The best order of 7 unequal ions in a linear harmonic trap

7 classical particles move on the x axis: 4 of kind A (charge q = 1, trap energy 0.5x²), 2 of kind B (charge q = 2, trap energy x²) and 1 of kind C (charge q = 6, trap energy 3x²). A pair at distance r adds qq′/r. Find the order in the ground state, and enclose its energy E₀.

Bounds, including the cost of other orders, are rounded outwards (lower ones down, upper ones up), and the closest rival's energy down and its slack up. Percentages come from the printed bounds.

Clusters first. Write each trap energy as kx²/2. The k total 14, so Lagrange's identity bounds the trap energy below by Σ_pairs kk′r²/28, and each pair can be minimized alone.
pair | number | energy | best r | minimum
AA | 6 | (1/28)r² + 1/r | 2.41 | 0.6224
AB | 8 | (1/14)r² + 2/r | 2.41 | 1.2447
AC | 4 | (3/14)r² + 6/r | 2.41 | 3.7342
BB | 1 | (1/7)r² + 4/r | 2.41 | 2.4895
BC | 2 | (3/7)r² + 12/r | 2.41 | 7.4684
So E₀ ≥ 46.05. The sum of a triple's three such pair energies has the minimum (certified as below) AAA 2.083 (×4), ABA 3.393 (×12), ACA 8.447 (×6), ABB 5.470 (×4), ACB 13.115 (×8), BCB 18.680 (×1). Each pair lies in 5 triples, and dividing the total by 5 gives E₀ ≥ 49.04. The 35 clusters of 4, divided by 10, give 52.15. The 21 clusters of 5, divided by 10, give 54.45.

In a fixed order each pair energy is convex in x′ − x, so it lies above its tangent at trial positions, a constant force qq′/r². The particles then decouple. With G the net force on one from the others, minimizing kx²/2 − Gx gives E ≥ E_trial − Σ (kx − G)²/(2k) for that whole order. Take AABCBAA at −3.12, −2.34, −1.46, 0, 1.46, 2.34, 3.12. For each later particle, a row gives the distance, the pair energy and the force on that particle.
A₁ | 0.78, 1.282, 1.644 | 1.66, 1.205, 0.726 | 3.12, 1.923, 0.616 | 4.58, 0.437, 0.095 | 5.46, 0.183, 0.034 | 6.24, 0.16, 0.026
A₂ | 0.88, 2.273, 2.583 | 2.34, 2.564, 1.096 | 3.8, 0.526, 0.139 | 4.68, 0.214, 0.046 | 5.46, 0.183, 0.034
B₃ | 1.46, 8.219, 5.63 | 2.92, 1.37, 0.469 | 3.8, 0.526, 0.139 | 4.58, 0.437, 0.095
C₄ | 1.46, 8.219, 5.63 | 2.34, 2.564, 1.096 | 3.12, 1.923, 0.616
B₅ | 0.88, 2.273, 2.583 | 1.66, 1.205, 0.726
A₆ | 0.78, 1.282, 1.644
particle | G | kx | slack
A₁ | −3.141 | −3.12 | 0.00022
A₂ | −2.254 | −2.34 | 0.0037
B₃ | −3.024 | −2.92 | 0.0027
C₄ | 0 | 0 | 0
B₅ | 3.024 | 2.92 | 0.0027
A₆ | 2.254 | 2.34 | 0.0037
A₇ | 3.141 | 3.12 | 0.00022
The rows' pair energies sum to 5.19 + 5.76 + 10.552 + 12.706 + 3.478 + 1.282, and the trap adds 19.473. The minimum for AABCBAA is therefore in [58.427, 58.442].

trial for AABCBAA | lower | upper | gap/E₀
equal spacing 1 from −3, matched to the equilibrium | 21 | 63 | 72%
equilibrium rounded to 0.1 | 57.71 | 58.50 | 1.4%
equilibrium rounded to 0.01 | 58.427 | 58.442 | 0.026%
equilibrium rounded to 0.001 | 58.440272 | 58.440308 | 6.2×10⁻⁵%
Measured from the final upper bound, the cluster bounds leave 21%, 16%, 11% and 6.8%.

The closest rival, AABCABA, taken at −3.12, −2.34, −1.47, −0.01, 1.23, 2.07, 3.07, has the unbalanced forces −0.032, 0.021, −0.003, 0.107, −0.052, −0.036, 0.015, so it can't go below its energy less its slack, 58.5234 − 0.0035 = 58.5199. Certifying all 54 orders (up to reflection) at their equilibria, in interval arithmetic, took 0.1 s. The table has the lowest 14 and the highest two.
rank | order | spacings | E, at least
1 | AABCBAA | 0.79, 0.87, 1.46, 1.46, 0.87, 0.79 | 58.440302
2 | AABCABA | 0.79, 0.87, 1.46, 1.23, 0.84, 1.00 | 58.5230
3 | AAACBBA | 0.78, 0.69, 1.27, 1.43, 1.02, 1.00 | 58.571
4 | ABACABA | 1.00, 0.84, 1.23, 1.23, 0.84, 1.00 | 58.606
5 | AABACBA | 0.77, 0.84, 0.79, 1.19, 1.54, 1.03 | 58.699
6 | AAABCBA | 0.76, 0.65, 0.79, 1.41, 1.55, 1.03 | 58.704
7 | AABBCAA | 0.77, 0.84, 0.96, 1.41, 1.38, 0.83 | 58.809
8 | AABCAAB | 0.78, 0.87, 1.46, 1.21, 0.64, 0.88 | 58.842
9 | AAACBAB | 0.78, 0.69, 1.27, 1.42, 0.81, 0.88 | 58.875
10 | ABAACBA | 0.99, 0.79, 0.60, 1.18, 1.54, 1.03 | 58.875
11 | AAACABB | 0.78, 0.69, 1.26, 1.20, 0.80, 1.09 | 58.913
12 | AAAACBB | 0.76, 0.65, 0.62, 1.20, 1.48, 1.13 | 58.916
13 | ABACAAB | 1.00, 0.84, 1.23, 1.21, 0.64, 0.88 | 58.926
14 | AABACAB | 0.77, 0.84, 0.79, 1.19, 1.29, 0.93 | 58.930
53 | BAAAABC | 0.83, 0.58, 0.54, 0.53, 0.70, 1.39 | 61.84
54 | BBAAAAC | 1.05, 0.72, 0.53, 0.53, 0.55, 1.15 | 61.95
The first equilibrium's energy is at most 58.440303. So 58.440302 ≤ E₀ ≤ 58.440303, and the ground state is AABCBAA. Any inequivalent order costs at least 0.082 more, about 0.14% of E₀.